Replacing an exponential by a rational function for a Yukawa well in four dimensions

(a) A particle in four dimensions has H = −∇² + V with V = 1/r − 20e^(−r)/r (ħ²/2m = 1). E₀ is its lowest energy. Enclose E₀ using only rational arithmetic for the lower bound.
(b) As in (a), with V = 2/r − 20e^(−r)/r.
(c) As in (a), with V = 4/r − 20e^(−r)/r.

Bounds are rounded outwards (lower ones down, upper ones up). Gaps and percentages come from the rounded numbers as printed.

(a) The ground state has no node, so work among radial states. Here ∇²ψ = ψ″ + 3ψ′/r, with weight r³.

For real W(r), integrating ‖ψ′ + Wψ‖² by parts gives H = A†A + U, with A = d/dr + W and U = V + div W − W², where div W = W′ + 3W/r (it is enough to treat ψ that vanish near r = 0). As A†A ≥ 0, E₀ ≥ inf U, and a number lies under U if the difference can be written with no negative term. Cutting the series of e^r makes the well deeper, so V may be replaced by a rational function under it.

With V ≥ 1/r − 20/(r + r²) and W = (25r + 32)/(5(r + 1)),
  div W − W² = −(625r³ + 1225r² + 204r − 480)/(25r(r + 1)²)
  r(r + 1)²(U + 25) = 2r² − 29r/25 + 1/5 = 2(r − 29/100)² + 159/5000 ≥ 0
so E₀ ≥ −25.

With V ≥ 1/r − 20/(r + r² + r³/2) and W = (29r + 39)/(6(r + 1)),
  div W − W² = −(841r³ + 1740r² + 357r − 702)/(36r(r + 1)²)
  r(r + 1)²(r² + 2r + 2)(U + 283/12) = 2r⁵/9 + 5r⁴/18 + 142r³/9 + 23r²/2 − 23r/3 + 1 = (r − 1/4)²(2r³/9 + 7r²/18 + 383r/24 + 81203/5888) + (300125/52992)(r − 153/980)² ≥ 0
so E₀ ≥ −283/12 > −23.584.

Upper bound. With the true V, ψ = e^(−ar) has ⟨H⟩ = a² + 2a/3 − (40a/3)(2a/(2a + 1))³, least near a = 6.13. For a = 25/4, E₀ ≤ 625/16 + 25/6 − (250/3)(25/27)³ < −22.923.

So −23.584 ≤ E₀ ≤ −22.923, a gap of 1.8% of the kinetic energy (37.5). Numerically (uncertified) E₀ ≈ −22.9461. On the same scale the lower bounds −25.000 and −23.584 miss it by 5.5% and 1.7%, and the upper by 0.062%.

(b) With V ≥ 2/r − 20/(r + r²) and W = (36r + 49)/(8(r + 1)),
  div W − W² = −3(432r³ + 888r² + 155r − 392)/(64r(r + 1)²)
  r(r + 1)²(U + 127/6) = 11r³/12 + 65r²/24 − 403r/192 + 3/8 = (r − 1/3)²(11r/12 + 239/72) + 7r/576 + 1/162 ≥ 0
so E₀ ≥ −127/6 > −21.17.

With V ≥ 2/r − 20/(r + r² + r³/2) and W = (22r + 31)/(5(r + 1)),
  div W − W² = −(484r³ + 1034r² + 211r − 465)/(25r(r + 1)²)
  r(r + 1)²(r² + 2r + 2)(U + 59/3) = 23r⁵/75 + 44r⁴/75 + 1184r³/75 + 11r² − 626r/75 + 6/5 = (r − 1/4)²(23r³/75 + 37r²/50 + 1291r/80 + 7609/400) + 599r/3840 + 71/6400 ≥ 0
so E₀ ≥ −59/3 > −19.67.

Upper bound. With the true V, ψ = e^(−ar) has ⟨H⟩ = a² + 4a/3 − (40a/3)(2a/(2a + 1))³, least near a = 5.77. For a = 17/3, E₀ ≤ 289/9 + 68/9 − (680/9)(34/37)³ < −18.96.

So −19.67 ≤ E₀ ≤ −18.96, a gap of 2.1% of the kinetic energy (33.3). Numerically (uncertified) E₀ ≈ −18.981. On the same scale the lower bounds −21.17 and −19.67 miss it by 6.6% and 2.1%, and the upper by 0.063%.

(c) With V ≥ 4/r − 20/(r + r²) and W = (7r + 11)/(2(r + 1)),
  div W − W² = −(49r³ + 112r² + 21r − 66)/(4r(r + 1)²)
  r(r + 1)²(U + 57/4) = 2r³ + 9r²/2 − 3r + 1/2 = (9/2)(r − 1/3)² + 2r³ ≥ 0
so E₀ ≥ −57/4 = −14.25.

With V ≥ 4/r − 20/(r + r² + r³/2) and W = (28r + 45)/(8(r + 1)),
  div W − W² = −(784r³ + 1848r² + 409r − 1080)/(64r(r + 1)²)
  r(r + 1)²(r² + 2r + 2)(U + 151/12) = r⁵/3 + 23r⁴/24 + 2965r³/192 + 315r²/32 − 947r/96 + 7/4 = (r − 1/4)²(r³/3 + 9r²/8 + 1023r/64 + 625/64) + 8(r − 3/8)² + 59r/3072 + 15/1024 ≥ 0
so E₀ ≥ −151/12 > −12.584.

Upper bound. With the true V, ψ = e^(−ar) has ⟨H⟩ = a² + 8a/3 − (40a/3)(2a/(2a + 1))³, least near a = 5.05. For a = 5, E₀ ≤ 25 + 40/3 − (200/3)(10/11)³ = −15645/1331 < −11.754.

So −12.584 ≤ E₀ ≤ −11.754, a gap of 3.3% of the kinetic energy (25.4). Numerically (uncertified) E₀ ≈ −11.7725. On the same scale the lower bounds −14.250 and −12.584 miss it by 9.8% and 3.2%, and the upper by 0.073%.